Sums of squares for the gap of a qutrit chain with a matrix-product ground state

On an infinite chain with the states |0⟩, |1⟩, |2⟩, Ω has amplitudes ⋯A(s₁)A(s₂)⋯, where
A(0) = [[2,1], [−1,2]]
A(1) = [[1,1], [1,1]]
A(2) = [[1,1], [−1,−1]]
In H = Σhᵢ, each h projects 2 adjacent sites on the kernel of their density matrix in Ω. Bound the bulk gap Δ.

All bounds are rounded outwards (lower ones down, upper ones up). The percentage width comes from the printed bounds, as does the percentage after “at least”, which is rounded down.

The entries of A(s₁)A(s₂) give the 2-site states that occur in Ω:
(1,1): 3|00⟩ + 3|01⟩ + |02⟩ + |10⟩ + 2|11⟩ + |20⟩ + 2|21⟩
(1,2): 4|00⟩ + 3|01⟩ + |02⟩ + 3|10⟩ + 2|11⟩ + 3|20⟩ + 2|21⟩
(2,1): −4|00⟩ + |01⟩ − 3|02⟩ + |10⟩ + 2|11⟩ − |20⟩ − 2|21⟩
(2,2): 3|00⟩ + |01⟩ − 3|02⟩ + 3|10⟩ + 2|11⟩ − 3|20⟩ − 2|21⟩
They span 4 of 9 dimensions. Products of length 2 span all 2×2 matrices and 3 sites have exactly 4 zero-energy states. So on any longer stretch those differ only by their end indices, and Ω is the infinite chain's only one. The range of h, split into the parts P that it does not mix, is the orthogonal complement, spanned by these orthogonal vectors (squared norms in brackets):
P₁: φ₁ = |12⟩ (1)
P₂: φ₂ = |22⟩ (1)
P₃: φ₃ = 2|01⟩ − 2|11⟩ − |21⟩ (9); φ₄ = 2|02⟩ + |11⟩ − 2|21⟩ (9); φ₅ = 18|00⟩ − 25|02⟩ − 36|10⟩ + 10|11⟩ + 27|20⟩ − 20|21⟩ (3474)

The transfer map E(X) = ΣA(s)XA(s)ᵀ is [[6,4,4,3], [−2,4,−1,2], [−2,−1,4,2], [3,0,0,6]] on X₁₁,X₁₂,X₂₁,X₂₂. From (x − 5)(x − 9)(x² − 6x + 25) = 0 its top eigenvalue is λ = 9, with left eigenvector L = [[9,6], [6,17]] and right R = diag(1, 1). The next in modulus is 5, so the correlation length is 1.70.

Upper bound. Superpose, with phases zˣ = e^(ikx), the states in which site x has B in place of A, where B(0) = 2e₁₂ − 4e₂₁, B(1) = e₁₂, B(2) = −e₁₁ + e₂₁ in matrix units eᵢⱼ. A term of H feels only the copies with B under it, and each φ contributes:
φ | N = ⟨φ|BA + zAB⟩ | tr(N†LNR)/‖φ‖²
φ₁ | −e₁₁ − e₁₂ | 18
φ₂ | −e₁₁ − e₁₂ + e₂₁ + e₂₂ | 28
φ₃ | 3e₁₁ + (3+z)e₁₂ − 9e₂₁ + (−9−3z)e₂₂ | 266 + 84 cos k
φ₄ | (−1−2z)e₁₁ + (−1−z)e₁₂ + (−10+6z)e₂₁ + (−10+3z)e₂₂ | 4288/9 − 306 cos k
φ₅ | (26−11z)e₁₁ + (53+44z)e₁₂ + (−10+33z)e₂₁ + (35−132z)e₂₂ | 95.63 − (10296/193) cos k
The sum 884.07 − (53142/193) cos k, over λ²tr(LR) = 2106, is the energy per site: 0.2890 at k = 0. Less their component 7/26 along Ω, copies 0,1,2,3 sites apart overlap by 1.34, 0.704, 0.367, 0.190, and the Fourier sum of all overlaps is the squared norm per site, 4.353. So Δ ≤ 0.0664. The single mode Σₓe^(ikx)(Oₓ − ⟨O⟩)Ω with O = |0⟩⟨2| and k = 0 gives 0.167. Optimizing B on 1, 2, 3, 4, 5 sites (8, 24, 72, 216, 648 parameters, 3 s) gives Δ ≤ 0.0647, 0.0525, 0.0510, 0.0507, 0.0507 at k = 0.

Lower bounds. Let εₘ be the least nonzero level of m consecutive terms with open ends. Terms more than 1 apart commute, so their products are ≥ 0, and ‖h‖ ≤ 1. Squaring the block and adding its translates, as Knabe did, then gives Δ ≥ (mεₘ − 1)/(m − 1), which no length below makes positive. More flexibly, a semidefinite program makes Σᵢⱼhᵢhⱼ/(m − |i − j|) − γΣhᵢ/m + Y⊗1 − 1⊗Y ≥ 0 on the block, where Y acts on the excited states of m − 1 terms, within each class of strings that they connect. Over all translates Y cancels and only distant products are missing, so H² ≥ γH and Δ ≥ γ.
m | largest matrix | εₘ ≥ | unknowns in Y | γ | seconds
2 | 25 | 0.0828 | 8 | fails (≈ −0.30) | 0.02
3 | 79 | 0.0753 | 233 | fails (≈ −0.026) | 0.1
4 | 241 | 0.0689 | 2852 | 0.0290 | 9.5

What mattered at m = 4. Each version of that inequality is limited by a worst block state (uncertified), whose products at distance 0, 1, … add up to about the best γ, in units of its energy. With Y = 0 it has 11, 33, 39, 17% of its energy on successive terms, whereas Y forces equal shares.
version | % of its energy in the leading parts of h | products by distance | γ
Y = 0 | P₃: 86, P₂: 8, P₁: 6 | 1.000, −1.277, 0.067, 0.004 | none
no products beyond distance 1 | P₃: 87, P₂: 7, P₁: 6 | 1.000, −1.149 | none
full | P₃: 94, P₁: 4, P₂: 2 | 1.0000, −1.0689, 0.0865, 0.0114 | 0.0290
The best trial state puts 5, 4, 91% of its energy in P₁, P₂, P₃.

So 0.0290 ≤ Δ ≤ 0.0507, a width of 43% of the upper bound. The level ε₄ exceeds Δ by at least 35%. A ring of 9 sites has gap 0.0513 (uncertified), but these bounds are for the infinite chain.